Handy–Bessis bounds for the potential 1/r³ + r² (five dimensions, ℓ = 0)

A particle in five dimensions has H = p² + V(r), with V = 1/r³ + r² and ħ = 2m = 1. Its angular momentum is ℓ = 0. Bound the lowest level of this sector, E₀.

Bounds, including derived ones, are rounded outwards (lower ones down, upper ones up). Widths and widening factors come from the printed numbers, and keep two significant digits.

The reduced radial function u obeys −u″ + Uu = Eu, with U = r⁻³ + 2r⁻² + r², and vanishes at the origin faster than any power. The lowest state has no node, so μₜ = ∫rᵗu dr are the moments of a positive measure. For a test function h, (H − E)h = R with
  R = −h″ + (r² + 2r⁻² + r⁻³ − E)h.
At E = E₀, ∫Ru dr = 0. Taking h = rᵗ for any integer t gives
  μₜ₊₂ − Eμₜ − (t + 1)(t − 2)μₜ₋₂ + μₜ₋₃ = 0
With μ₀ = 1, in terms of E, μ₁, μ₋₁, μ₂ and μ₋₂,
  μ₋₃ = E − μ₂ − 2μ₋₂
  μ₋₄ = −μ₁ + Eμ₋₁
  μ₃ = Eμ₁ − 2μ₋₁ − μ₋₂
  μ₋₅ = −1 − 4μ₁ + 4Eμ₋₁ + Eμ₋₂

Their Hankel matrix must be positive, also when weighted by r. Where that fails, some h has R > 0, which the integral above forbids at E₀. At E = 4.5,
  h = 50000r³ − 350000r² + 750000r − 434000 + 140000r⁻¹ − 14000r⁻² + 1000r⁻³ + r⁻⁴
  h″ = 300000r − 700000 + 280000r⁻³ − 84000r⁻⁴ + 12000r⁻⁵ + 20r⁻⁶
  R = 50000r⁵ − 350000r⁴ + 525000r³ + 1141000r² − 3435000r + 1989000 + 521000r⁻¹ − 54999r⁻² − 438500r⁻³ + 195995.5r⁻⁴ − 24000r⁻⁵ + 982r⁻⁶ + r⁻⁷
R is positive for r > 0, with minimum 11000 at r ≈ 1.45. As h > 0 too, the local energy E + R/h exceeds E, and E₀ > 4.5 (Barta).
The table has the best bounds found as more moments are used, each with an exactly checked h. Diagonalization guides the search for E. The interval's width is relative to the first excitation energy in this sector, E₁ − E₀ ≈ 4.11.

moments | matrix size | E₀ | width | seconds
r⁻⁴ to r² | 4 | ≥ 3.3 | — | 0.02
r⁻⁵ to r³ | 5 | ≥ 3.5 | — | 0.02
r⁻⁶ to r⁴ | 6 | ≥ 3.5 | — | 0.03
r⁻⁷ to r⁵ | 7 | ≥ 4.7 | — | 0.05
r⁻⁸ to r⁶ | 8 | [4.8, 8.9] | 1.0 | 0.06
r⁻⁹ to r⁷ | 9 | [4.8, 6.01] | 0.29 | 0.07
r⁻¹¹ to r⁹ | 11 | [5.43, 5.77] | 0.083 | 0.1
r⁻¹³ to r¹¹ | 13 | [5.542, 5.596] | 0.013 | 0.1
r⁻¹⁵ to r¹³ | 15 | [5.547, 5.5631] | 0.0039 | 0.2
r⁻¹⁷ to r¹⁵ | 17 | [5.5592, 5.5622] | 7.3×10⁻⁴ | 0.3
r⁻²¹ to r¹⁹ | 21 | [5.56023, 5.560321] | 2.2×10⁻⁵ | 0.7

With moments from r⁻¹¹ to r⁹: leaving out the matrix weighted by r widens the interval to [4.5, 53.1], by a factor of 140.

Let E* be the lowest level for ℓ = 1. With test functions h,
  R = −h″ + (r² + 6r⁻² + r⁻³ − E)h
  μₜ₊₂ − Eμₜ − (t + 2)(t − 3)μₜ₋₂ + μₜ₋₃ = 0
  μ₋₃ = E − μ₂ − 6μ₋₂
  μ₋₄ = −4E − μ₁ + Eμ₋₁ + 4μ₂ + 24μ₋₂
  μ₃ = Eμ₁ − 6μ₋₁ − μ₋₂
At E = 6,
  h = 3000r³ − 23000r² + 56000r − 42000 + 17000r⁻¹ − 2000r⁻² + 300r⁻³ + r⁻⁴
  h″ = 18000r − 46000 + 34000r⁻³ − 12000r⁻⁴ + 3600r⁻⁵ + 20r⁻⁶
  R = 3000r⁵ − 23000r⁴ + 38000r³ + 96000r² − 319000r + 161000 + 211300r⁻¹ − 183999r⁻² + 24200r⁻³ + 16994r⁻⁴ − 3800r⁻⁵ + 286r⁻⁶ + r⁻⁷
R is positive for r > 0, with minimum 660 at r ≈ 1.71. Also h > 0, so E* > 6.
Moments from r⁻²¹ to r¹⁹ put E* in [7.27768, 7.277833], and E* − E₀ in [1.717359, 1.717603].